Temple's inequality for the spin-1/2 XXZ model on a tree of eight sites

The bonds ⟨ij⟩ are 1–2, 2–3, 2–4, 2–5, 5–6, 5–7, 5–8. H = Σ J [SᵢˣSⱼˣ + SᵢʸSⱼʸ + Δ SᵢᶻSⱼᶻ], in the sector whose total Sᶻ is N below its maximum. Enclose the lowest eigenvalue E₀ for
  (a) N = 4; J = 4; Δ = 1/2
  (b) N = 4; J = 4; Δ = −1/2
  (c) N = 4; J = 8 on 2–5 and 4 elsewhere; Δ = 0

Bounds on energies and overlaps are rounded outwards (lower ones down, upper ones up). Percentages come from the rounded numbers as printed.

(a) Turn sites 1, 3, 4 and 5 by π about z, which reverses the sign of the transverse terms (Marshall). No off-diagonal element is positive, so by Perron–Frobenius some ground state is nonnegative and has every symmetry. Up to the site permutations (1 6 3 7 4 8)(2 5) and (1 3), and flipping all spins, the amplitudes (with their weights) are ψ₁ on ↓↓↓↓↑↑↑↑ (2), ψ₂ on ↓↓↓↑↓↑↑↑ (12), ψ₃ on ↓↓↓↑↑↓↑↑ (18), ψ₄ on ↓↓↑↑↓↓↑↑ (18), ψ₅ on ↓↓↑↑↑↓↓↑ (18), ψ₆ on ↓↑↓↓↓↑↑↑ (2). The weight w counts the configurations that share an amplitude. H is symmetric for the squared norm Σ wψ², and ⟨H⟩ = Σ wψ(Hψ)/Σ wψ². On the amplitudes, H acts as
  (Hψ)₁ = (5/2)ψ₁ − 2ψ₆
  (Hψ)₂ = −(1/2)ψ₂ − 6ψ₃ − 2ψ₆
  (Hψ)₃ = −4ψ₂ + (1/2)ψ₃ − 2ψ₅
  (Hψ)₄ = −(1/2)ψ₄ − 8ψ₅
  (Hψ)₅ = −2ψ₃ − 8ψ₄ − (3/2)ψ₅
  (Hψ)₆ = −2ψ₁ − 12ψ₂ − (7/2)ψ₆

Delete row and column 5. What is left maps (1, 2, 1, 1, 5) to (−15/2, −17, −15/2, −1/2, −87/2), so none of its levels is below the smallest entry-by-entry ratio of the second vector to the first (Barta). By interlacing, the second level of these equations is at least β = −87/10. Then ⟨(H − E₀)(H − β)⟩ ≥ 0 gives E₀ ≥ ⟨H⟩ − σ²/(β − ⟨H⟩), for a state of variance σ² with ⟨H⟩ < β (Temple), while E₀ ≤ ⟨H⟩.

ψ = (0, 1, 1, 2, 2, 2) has Hψ = (−4, −21/2, −15/2, −17, −21, −19), and
  ⟨ψ|ψ⟩ = 12 + 18 + 72 + 72 + 8 = 182
  ⟨ψ|Hψ⟩ = −126 − 135 − 612 − 756 − 76 = −1705
  ⟨Hψ|Hψ⟩ = 32 + 1323 + 2025/2 + 5202 + 7938 + 722 = 32459/2
So ⟨H⟩ = −1705/182 ≤ −9.3681 and σ² = (32459/2)/182 − (1705/182)² ≈ 1.4112. In terms of the three sums, Temple's bound is (β⟨ψ|Hψ⟩ − ⟨Hψ|Hψ⟩)/(β⟨ψ|ψ⟩ − ⟨ψ|Hψ⟩), so E₀ ≥ [−(87/10)·(−1705) − 32459/2]/[−(87/10)·182 + 1705] = −1745/152 ≥ −11.4803.

ψ = (2, 5, 4, 9, 10, 11) has Hψ = (−17, −97/2, −38, −169/2, −95, −205/2), and
  ⟨ψ|ψ⟩ = 8 + 300 + 288 + 1458 + 1800 + 242 = 4096
  ⟨ψ|Hψ⟩ = −68 − 2910 − 2736 − 13689 − 17100 − 2255 = −38758
  ⟨Hψ|Hψ⟩ = 578 + 28227 + 25992 + 257049/2 + 162450 + 42025/2 = 366784
So ⟨H⟩ = −38758/4096 ≤ −9.4624 and σ² = 366784/4096 − (38758/4096)² ≈ 0.0098. Then E₀ ≥ [−(87/10)·(−38758) − 366784]/[−(87/10)·4096 + 38758] ≥ −9.4753. This state's squared overlap with the ground state is at least (β − ⟨H⟩)/(β − E₀) (Eckart), and so by the lower bound at least 0.983.

Hence −9.4753 ≤ E₀ ≤ −9.4624, a gap of 0.22% of the trial energy's depth below the best unsymmetrized configuration (at −7/2). Numerically (uncertified) E₀ ≈ −9.4635, so the lower bound has 91% of the slack.

(b) Now
  (Hψ)₁ = −(5/2)ψ₁ − 2ψ₆
  (Hψ)₂ = (1/2)ψ₂ − 6ψ₃ − 2ψ₆
  (Hψ)₃ = −4ψ₂ − (1/2)ψ₃ − 2ψ₅
  (Hψ)₄ = (1/2)ψ₄ − 8ψ₅
  (Hψ)₅ = −2ψ₃ − 8ψ₄ + (3/2)ψ₅
  (Hψ)₆ = −2ψ₁ − 12ψ₂ + (7/2)ψ₆

Delete row and column 5. What is left maps (2, 3, 2, 1, 4) to (−13, −37/2, −13, 1/2, −26), so β = −13/2.

ψ = (1, 2, 2, 3, 3, 2) has Hψ = (−13/2, −15, −15, −45/2, −47/2, −19), and
  ⟨ψ|ψ⟩ = 2 + 48 + 72 + 162 + 162 + 8 = 454
  ⟨ψ|Hψ⟩ = −13 − 360 − 540 − 1215 − 1269 − 76 = −3473
  ⟨Hψ|Hψ⟩ = 169/2 + 2700 + 4050 + 18225/2 + 19881/2 + 722 = 53219/2
So ⟨H⟩ = −3473/454 ≤ −7.6497 and σ² = (53219/2)/454 − (3473/454)² ≈ 0.0921. Then E₀ ≥ [−(13/2)·(−3473) − 53219/2]/[−(13/2)·454 + 3473] = −1345/174 ≥ −7.7299.

ψ = (3, 6, 6, 9, 9, 7) has Hψ = (−43/2, −47, −45, −135/2, −141/2, −107/2), and
  ⟨ψ|ψ⟩ = 18 + 432 + 648 + 1458 + 1458 + 98 = 4112
  ⟨ψ|Hψ⟩ = −129 − 3384 − 4860 − 10935 − 11421 − 749 = −31478
  ⟨Hψ|Hψ⟩ = 1849/2 + 26508 + 36450 + 164025/2 + 178929/2 + 11449/2 = 241084
So ⟨H⟩ = −31478/4112 ≤ −7.6551 and σ² = 241084/4112 − (31478/4112)² ≈ 0.0280. Then E₀ ≥ [−(13/2)·(−31478) − 241084]/[−(13/2)·4112 + 31478] ≥ −7.6794. This state's squared overlap with the ground state is at least 0.979.

Hence −7.6794 ≤ E₀ ≤ −7.6551, a gap of 0.47% of the trial energy's depth below the best unsymmetrized configuration (at −5/2). Numerically E₀ ≈ −7.6570, so the lower bound has 92% of the slack.

(c) Now
  (Hψ)₁ = −4ψ₆
  (Hψ)₂ = −6ψ₃ − 2ψ₆
  (Hψ)₃ = −4ψ₂ − 4ψ₅
  (Hψ)₄ = −8ψ₅
  (Hψ)₅ = −4ψ₃ − 8ψ₄
  (Hψ)₆ = −4ψ₁ − 12ψ₂

Delete row and column 5. What is left maps (2, 2, 1, 1, 4) to (−16, −14, −8, 0, −32), so β = −8.

ψ = (2, 3, 3, 3, 4, 4) has Hψ = (−16, −26, −28, −32, −36, −44), and
  ⟨ψ|ψ⟩ = 8 + 108 + 162 + 162 + 288 + 32 = 760
  ⟨ψ|Hψ⟩ = −64 − 936 − 1512 − 1728 − 2592 − 352 = −7184
  ⟨Hψ|Hψ⟩ = 512 + 8112 + 14112 + 18432 + 23328 + 3872 = 68368
So ⟨H⟩ = −7184/760 = −898/95 ≤ −9.4526 and σ² = 68368/760 − (7184/760)² ≈ 0.6057. Then E₀ ≥ [−8·(−7184) − 68368]/[−8·760 + 7184] = −227/23 ≥ −9.8696.

ψ = (6, 9, 10, 12, 14, 14) has Hψ = (−56, −88, −92, −112, −136, −132), and
  ⟨ψ|ψ⟩ = 72 + 972 + 1800 + 2592 + 3528 + 392 = 9356
  ⟨ψ|Hψ⟩ = −672 − 9504 − 16560 − 24192 − 34272 − 3696 = −88896
  ⟨Hψ|Hψ⟩ = 6272 + 92928 + 152352 + 225792 + 332928 + 34848 = 845120
So ⟨H⟩ = −88896/9356 ≤ −9.5014 and σ² = 845120/9356 − (88896/9356)² ≈ 0.0508. Then E₀ ≥ [−8·(−88896) − 845120]/[−8·9356 + 88896] = −4186/439 ≥ −9.5354. This state's squared overlap with the ground state is at least 0.977.

Hence −9.5354 ≤ E₀ ≤ −9.5014, a gap of 0.36% of the trial energy's depth below the best unsymmetrized configuration (at 0). Numerically E₀ ≈ −9.5043, so the lower bound has 91% of the slack.